Bounding an observable with 2-RDM conditions: 6 electrons in 6 orbitals of oxazole with its C2–H7 bond stretched to 1.65 Å

Oxazole (C₃H₃NO, SMILES c1cocn1, with its heavy atoms numbered from the left), with its C2–H7 bond stretched from 1.07 to 1.65 Å. Bond lengths in Å: C1–C2 1.36; C4–N 1.29; C1–H6 1.07. We keep 6 electrons in 6 atom-centred combinations of RHF/6-31G orbitals, and freeze the other 30. They are 1 = sp(C1→H6), 2 = s(H6), 3 = p(C4), 4 = p(N), 5 = p(C1), 6 = p(C2).

H = Σ h_pq E_pq + ½ Σ (pq|rs)(E_pq E_rs − δ_qr E_ps), where E_pq = a_p†a_q + b_p†b_q, and a and b annihilate up and down electrons. Our bounds are for this finite model, defined by these rounded integrals, with h_pq = h_qp, (pq|rs) = (qp|rs) = (rs|pq) and all others zero. All energies are in millihartree.
h11 = −2468, h22 = −1864, h33 = −1540, h44 = −1969, h55 = −2281, h66 = −1675, h12 = −430, h34 = −158, h35 = −31, h36 = 38, h45 = −112, h46 = −19, h56 = −137
(11|11) = 832, (11|22) = 509, (11|33) = 213, (11|44) = 317, (11|55) = 623, (11|66) = 305, (22|22) = 824, (22|33) = 160, (22|44) = 230, (22|55) = 381, (22|66) = 218, (33|33) = 601, (33|44) = 343, (33|55) = 231, (33|66) = 241, (44|44) = 731, (44|55) = 331, (44|66) = 224, (55|55) = 616, (55|66) = 324, (66|66) = 609
(12|12) = 14, (14|14) = 1, (15|15) = 74, (16|16) = 1, (25|25) = 4, (34|34) = 5, (35|35) = 1, (36|36) = 3, (45|45) = 4, (46|46) = 1, (56|56) = 5
(11|12) = −2, (11|34) = −1, (11|35) = 6, (11|36) = −1, (11|45) = −15, (11|46) = 4, (11|56) = −10, (22|12) = 20, (22|35) = 2, (22|36) = −1, (22|45) = −7, (22|46) = 2, (22|56) = −2, (33|12) = −5, (33|34) = −6, (33|35) = 2, (33|36) = 2, (33|45) = 1, (33|46) = −1, (33|56) = −5, (44|12) = −6, (44|34) = −6, (44|35) = 7, (44|45) = −14, (44|46) = 10, (44|56) = −3, (55|12) = −13, (55|35) = 6, (55|45) = −10, (55|46) = 4, (55|56) = −4, (66|12) = −5, (66|34) = −5, (66|35) = −2, (66|36) = 1, (66|45) = −1, (66|46) = 3, (66|56) = −7
(12|56) = 1, (14|15) = −5, (15|16) = −5, (15|25) = 3, (15|26) = 1, (34|35) = 1, (34|36) = −1, (34|45) = 1, (34|46) = 1, (34|56) = 1, (35|36) = −1, (35|46) = 1, (35|56) = 1, (36|45) = 1, (36|46) = −1, (36|56) = −1, (45|46) = −1

We want two-sided bounds on A = S1·S6, the spin correlation of sp(C1→H6) and p(C2), in the lowest singlet. Which conditions matter for it? The variational 2-RDM (two-electron reduced density matrix) lower bound, or bootstrap, is a semidefinite program. Its unknowns are the one- and two-body moments (expectation values), and it minimizes ⟨H⟩ under conditions that the true state meets. The moments that it finds, the minimizer, need not be those of any state. They can be taken real, and averaged over spin rotations and the changes of orbitals' signs that leave H unchanged. We start with the sum rules ⟨N⟩ = 6, ⟨E_pq N⟩ = 6⟨E_pq⟩ and ⟨S²⟩ = 0, and with ⟨O†O⟩ ≥ 0 for every O that removes two electrons (the P condition), adds two (Q) or moves one (G). To bound A, we minimize ⟨A⟩ or ⟨−A⟩ instead, with the ceiling ⟨H⟩ ≤ −8437.56, which is just above the energy of the trial state. At each step we try further conditions, going on to larger ones, up to a limit, if none gains much. We shortlist them by their results, and from that list keep the cheapest that narrows the range at least half as much as the best. Tables also give the gain in the energy bound.

For orbital 1, say, α1 = a1†a1, β1 = b1†b1, α1′ = 1 − α1, n1 = E11, m1 = 2 − n1, q1 = n1 − 1, S1 is its spin, and s1 projects on single occupation. A configuration lists the number of electrons in each orbital. We compare with a trial state, here the lowest singlet eigenvector, at −8437.565. Its main configurations, with their weights rounded down, are 111111 23.6%, 201111 12.1%, 110211 7.1%, 111120 6.0%, 021111 5.6%, 111102 4.0%. Numbers are computed in floating point unless they are called proved. Proved bounds are rounded outwards. Unproved energies and gains can be off by 1 in their last digit, as we round them so that they add up. Working uses the printed numbers, an expectation value given without working uses the unrounded moments, and a 0 may be a small number rounded.

The trial state has ⟨A⟩ = −0.0164. Adding λA to H, made Hermitian, would change its energy by λ⟨A⟩ − ½χλ² to second order, with χ = 0.159 per hartree. So actual states with a small extra energy g can shift ⟨A⟩ by about √(2χg). P, Q and G bound the energy by −8442.716, which is g = 5.156 below the ceiling, and that suggests a range of ±0.0405. Diagonalizing H + λA for all λ shows that actual singlet states within that g shift it by −0.0431 and +0.0380 at most.

Step 1. The range is −0.0635 to 0.0312, a width of 0.0947. We always look at the end that is further from the trial state's value. Here that is the upper end, the minimizer of ⟨−A⟩. We show a few of the moments, rounded, in units of 10⁻⁴. We mostly pick ones that differ a lot from the trial state's, or that A or a test below depends on.
moment | meaning | trial state | minimizer
q1q5 | excess electrons in sp(C1→H6) times excess electrons in p(C1) | −157 | −290
S1·S2 | spin correlation of sp(C1→H6) and s(H6) | −4266 | −4318
S1·S6 | spin correlation of sp(C1→H6) and p(C2) | −164 | 312
S2·S5 | spin correlation of s(H6) and p(C1) | −176 | 82
S2·S6 | spin correlation of s(H6) and p(C2) | 154 | −325
E54 | an electron from p(N) to p(C1) | 4031 | 4230
E63 | an electron from p(C4) to p(C2) | −3750 | −3906
Against the trial state, the minimizer changes the terms of H that move no electrons by −5.12. Among the others, it saves most on moving an electron from p(N) to p(C1) (−5.70).

In the first two steps we search separately for broken equations ⟨[H, E_pq]⟩ = 0, and may reserve a numbered test for one of them, even if other kinds of test promise more. To find the other numbered tests, we scan thousands of simple inequalities at the minimizer, and pick a few that it breaks, favouring short ones with a large estimated gain.

(1) An eigenstate's energy doesn't change to first order when p(N) is rotated into p(C2), so ⟨[H, E64]⟩ = 0. We write out the commutator's largest terms, with the moments as plain numbers, and add the others last.
⟨[H, E64]⟩ = ⟨157 E65 − 164 E54 + 169 E63 + 37 E43 + 505 E64m4 − 344 E64 − 102 E64q3 + …⟩ = 157(0.8268) − 164(0.423) + 169(−0.3906) + 37(0.8227) + 505(−0.0395) − 344(−0.0371) − 102(0.1244) + (−10.23) ≈ −5.24, which is impossible.

Erdahl's T1 condition is ⟨O†O + OO†⟩ ≥ 0 for any sum O of products of three annihilators. The three-body terms cancel.
(2) This tests the amplitude for moving two electrons from s(H6) and p(C1) to sp(C1→H6) and p(C2) with the T1 operators u = a1a2b6, v = a1b2a6 and w = a2b2a5, writing (u,v) for ⟨u†v + vu†⟩.
(u,u) = ⟨α1α2β6 + α1′α2′β6′⟩ = ⟨1 − α1 − α2 − β6 + α1α2 + α1β6 + α2β6⟩ = 10000 − 5775 − 4223 − 4842 + 1 + 2736 + 2110 = 7
(v,v) = ⟨α1β2α6 + α1′β2′α6′⟩ = ⟨1 − α1 − β2 − α6 + α1β2 + α1α6 + β2α6⟩ = 10000 − 5775 − 4223 − 4842 + 2879 + 2943 + 2110 = 3092
(w,w) = ⟨α2β2α5 + α2′β2′α5′⟩ = ⟨1 − α2 − β2 − α5 + α2β2 + α2α5 + β2α5⟩ = 10000 − 4223 − 4223 − 5181 + 1340 + 2300 + 2246 = 2259
(u,v) = ⟨−a2†b6†b2a6⟩ = −217
(u,w) = ⟨a1†b6†b2a5⟩ = −68
(v,w) = ⟨a1†a6†a5a2⟩ = 2179
For O = 20u + 3v − 2w, (O,O) = 400(7) + 9(3092) + 4(2259) + 120(−217) − 80(−68) − 12(2179) = −7084, which is impossible. The trial state gives 18131.

(3) X = α1 + α2 + β5 − 1 takes integer values, so X(X − 1) ≥ 0.
⟨½X(X − 1)⟩ = ⟨1 − α1 − α2 − β5 + α1α2 + α1β5 + α2β5⟩ = 10000 − 5775 − 4223 − 5181 + 1 + 2927 + 2246 = −5, which is impossible. The trial state gives 7.1.

Three sets in braces give the orbitals for each of O's three factors. Doublet or quartet limits O to that spin. We can ask that a few orbitals have a positive reduced density matrix, with only the electron numbers and spins that the other orbitals can complete. Its higher moments are new unknowns, shared with any other condition on those orbitals. The Brillouin conditions are ⟨[H, E_pq]⟩ = 0, which holds in any eigenstate.
A condition's cost is its number of Lagrange multipliers: one for an equation or inequality, and r(r + 1)/2 for each spin block with r rows, which makes 2034 for P, Q and G.
To search for good orbitals for a type of condition, we estimate the gains of many choices for the end that we look at, solve with up to three of the most promising, and list the best for that end. Other candidates may just take the orbitals of a numbered test. In all we solve with 11 conditions, and list 7.
condition | cost | energy gain | least ⟨A⟩ | greatest ⟨A⟩ | width
(3) alone | 1 | 0.001 | −0.0635 | 0.0306 | 0.0941
(1) alone | 1 | 0.000 | −0.0634 | 0.0309 | 0.0943
(2) with any coefficients | 6 | 0.004 | −0.0635 | 0.0271 | 0.0906
Brillouin conditions | 15 | 0.000 | −0.0634 | 0.0301 | 0.0935
T1 on {2}{1,2}{3,5,6} | 51 | 0.915 | −0.0582 | 0.0239 | 0.0821
density matrix of {1,2,5} | 105 | 1.777 | −0.0564 | 0.0195 | 0.0759
doublet T1 on {1,2}{1,2,5}{2,5,6} | 136 | 0.909 | −0.0604 | 0.0208 | 0.0812
The Brillouin conditions close 0% of the energy gap, and 1% of the range. We keep T1 on {2}{1,2}{3,5,6}.

Step 2. We look at the lower end, the minimizer of ⟨A⟩.
moment | meaning | trial state | minimizer
s2 | s(H6) singly occupied | 5702 | 5791
q1q6 | excess electrons in sp(C1→H6) times excess electrons in p(C2) | 99 | 132
S1·S6 | spin correlation of sp(C1→H6) and p(C2) | −164 | −582
S2·S5 | spin correlation of s(H6) and p(C1) | −176 | −543
E54 | an electron from p(N) to p(C1) | 4031 | 4084

T2 is like T1, but for products of a creator followed by two annihilators.
(4) This tests the amplitude for moving two electrons from s(H6) and p(C1) to sp(C1→H6) and p(C2) with the T2 operators u = b6†a1a2, v = b1†a1a5 and w = b2†a1a6.
(u,u) = ⟨α1α2β6′ + α1′α2′β6⟩ = ⟨β6 + α1α2 − α1β6 − α2β6⟩ = 4840 + 24 − 3025 − 1842 = −3, which is already impossible
(v,v) = ⟨α1β1′α5 + α1′β1α5′⟩ = ⟨β1 − α1β1 + α1α5 − β1α5⟩ = 5756 − 2862 + 3073 − 2765 = 3202
(w,w) = ⟨α1β2′α6 + α1′β2α6′⟩ = ⟨β2 − α1β2 + α1α6 − β2α6⟩ = 4232 − 2860 + 2637 − 1842 = 2167
(u,v) = ⟨−a5†b6†b1a2⟩ = −102
(u,w) = ⟨−a6†b6†b2a2⟩ = 35
(v,w) = ⟨−a6†b1†b2a5⟩ = −2214
For O = 19u + v + w, (O,O) = 361(−3) + 3202 + 2167 + 38(−102) + 38(35) + 2(−2214) = −2688, which is impossible. The trial state gives 636.

(5) X = −q1 − q2, or 2 less the electrons in sp(C1→H6) and s(H6), takes integer values, so X² ≥ X.
⟨X⟩ = ⟨−q1 − q2⟩ = −1511 − (−1535) = 24
⟨X²⟩ = ⟨2 − s1 − s2 + 2 q1q2⟩ = 20000 − 5788 − 5791 + 2(−4207) = 7
⟨½X(X − 1)⟩ = ½(7) − ½(24) = −8.5, which is impossible. The trial state gives 2.6.

Braces limit O to some orbitals. A triangle inequality says that the probabilities of an occupation pattern on three spin orbitals and of its opposite have a nonnegative sum.
We solve with 13 conditions, and list 8.
condition | cost | energy gain | least ⟨A⟩ | greatest ⟨A⟩ | width
(5) alone | 1 | 0.043 | −0.0580 | 0.0237 | 0.0817
(4) alone | 1 | 0.033 | −0.0566 | 0.0217 | 0.0783
(4) with any coefficients | 6 | 0.061 | −0.0565 | 0.0213 | 0.0778
density matrix of {1,2} | 15 | 0.087 | −0.0579 | 0.0236 | 0.0815
Brillouin conditions | 15 | 0.000 | −0.0582 | 0.0231 | 0.0813
T1 on {3,5}{3,6}{4,5,6} | 130 | 2.002 | −0.0460 | 0.0124 | 0.0584
T1 on {3,4,5,6} | 220 | 2.396 | −0.0442 | 0.0108 | 0.0550
all triangle inequalities | 440 | 0.005 | −0.0578 | 0.0236 | 0.0814
We keep T1 on {3,5}{3,6}{4,5,6}.

Step 3. We look at the lower end, the minimizer of ⟨A⟩.
moment | meaning | trial state | minimizer
S1·S6 | spin correlation of sp(C1→H6) and p(C2) | −164 | −460
S2·S5 | spin correlation of s(H6) and p(C1) | −176 | −465
S2·S6 | spin correlation of s(H6) and p(C2) | 154 | 401
E54 | an electron from p(N) to p(C1) | 4031 | 4057
E51² | a pair from sp(C1→H6) to p(C1) | −79 | −182

(6) This tests the amplitude for moving a pair from sp(C1→H6) to p(C1) with the T2 operators u = b5†a1a2, v = b6†a1a2 and w = b1†a2a5.
(u,u) = ⟨α1α2β5′ + α1′α2′β5⟩ = ⟨β5 + α1α2 − α1β5 − α2β5⟩ = 5210 + 14 − 2796 − 2427 = 1
(v,v) = ⟨α1α2β6′ + α1′α2′β6⟩ = ⟨β6 + α1α2 − α1β6 − α2β6⟩ = 4827 + 14 − 2976 − 1864 = 1
(w,w) = ⟨β1′α2α5 + β1α2′α5′⟩ = ⟨β1 − β1α2 − β1α5 + α2α5⟩ = 5761 − 2858 − 2796 + 2118 = 2225
(u,v) = ⟨b6†b5 − b6†b5α1 − b6†b5α2⟩ = 4153 − 2407 − 1745 = 1
(u,w) = ⟨a5†b5†b1a1⟩ = −91
(v,w) = ⟨a5†b6†b1a1⟩ = 66
For O = 18u − 13v + w, (O,O) = 324(1) + 169(1) + 2225 − 468(1) + 36(−91) − 26(66) = −2742, which is impossible. The trial state gives 1148.

T2′ extends T2 by letting each of its two squares add its own single annihilators, on any of the same orbitals, to O.
We solve with 15 conditions, and list 7.
condition | cost | energy gain | least ⟨A⟩ | greatest ⟨A⟩ | width
(6) with any coefficients | 6 | 0.314 | −0.0452 | 0.0105 | 0.0557
Brillouin conditions | 15 | 0.001 | −0.0459 | 0.0120 | 0.0579
T2 on {1,5,6}†{2}{1,5} | 99 | 0.314 | −0.0452 | 0.0105 | 0.0557
density matrix of {1,2,5} | 105 | 1.088 | −0.0391 | 0.0042 | 0.0433
quartet T2 on {1,2,5,6} | 300 | 0.501 | −0.0441 | 0.0072 | 0.0513
T2 on {1,2,5} | 423 | 0.418 | −0.0454 | 0.0107 | 0.0561
T2′ on {1,2,5}†{1,5}{2,5} | 423 | 0.783 | −0.0441 | 0.0093 | 0.0534
We keep the density matrix of {1,2,5}.

Step 4. We look at the lower end, the minimizer of ⟨A⟩.
moment | meaning | trial state | minimizer
S1·S6 | spin correlation of sp(C1→H6) and p(C2) | −164 | −391
S2·S5 | spin correlation of s(H6) and p(C1) | −176 | −372
S2·S6 | spin correlation of s(H6) and p(C2) | 154 | 348
E54 | an electron from p(N) to p(C1) | 4031 | 4047
E51² | a pair from sp(C1→H6) to p(C1) | −79 | −141

Three-positivity is ⟨O†O⟩ ≥ 0 for every O with terms of degree one and three, with the three-body moments as new unknowns.
We solve with 23 conditions, and list 10. From a long list like this one we also drop some at random, but never the best of all for that end.
condition | cost | energy gain | least ⟨A⟩ | greatest ⟨A⟩ | width
Brillouin conditions | 15 | 0.001 | −0.0391 | 0.0040 | 0.0431
doublet T1 on {3,4,5,6} | 210 | 0.470 | −0.0353 | 0.0009 | 0.0362
quartet T1 | 210 | 0.007 | −0.0391 | 0.0041 | 0.0432
density matrices of {1,2,3}, {1,2,4}, {3,4,5} and {3,4,6} | 420 | 0.484 | −0.0348 | 0.0005 | 0.0353
density matrix of {3,4,5,6} | 860 | 0.787 | −0.0296 | −0.0026 | 0.0270
three-positivity on {3,4,5} | 1094 | 0.372 | −0.0359 | 0.0018 | 0.0377
T2 on {3,4,5}†{3,4,5}{3,4,5,6} | 1206 | 0.384 | −0.0355 | 0.0012 | 0.0367
doublet T1 | 2485 | 0.707 | −0.0303 | −0.0033 | 0.0270
all of T1 | 2695 | 0.708 | −0.0302 | −0.0033 | 0.0269
T2′ on {3,4,5,6} | 2928 | 0.671 | −0.0317 | −0.0012 | 0.0305
We keep the density matrix of {3,4,5,6}.

For comparison, we add whole conditions to P, Q and G in place of ours.
condition | cost | energy gap | width | width with the Brillouin conditions too
all of T1 | 2695 | 0.556 | 0.0277 | 0.0276
all of T2′ | 30201 | 0.041 | 0.0077 | 0.0077

For the conditions that we kept, the Lagrange multipliers write A and −A as constants plus terms with nonnegative expectation values (sum-of-squares certificates, too long to print). Rounding them and the trial state, checking in exact arithmetic and rounding the result outwards proves −0.0297 ≤ ⟨A⟩ ≤ −0.0026.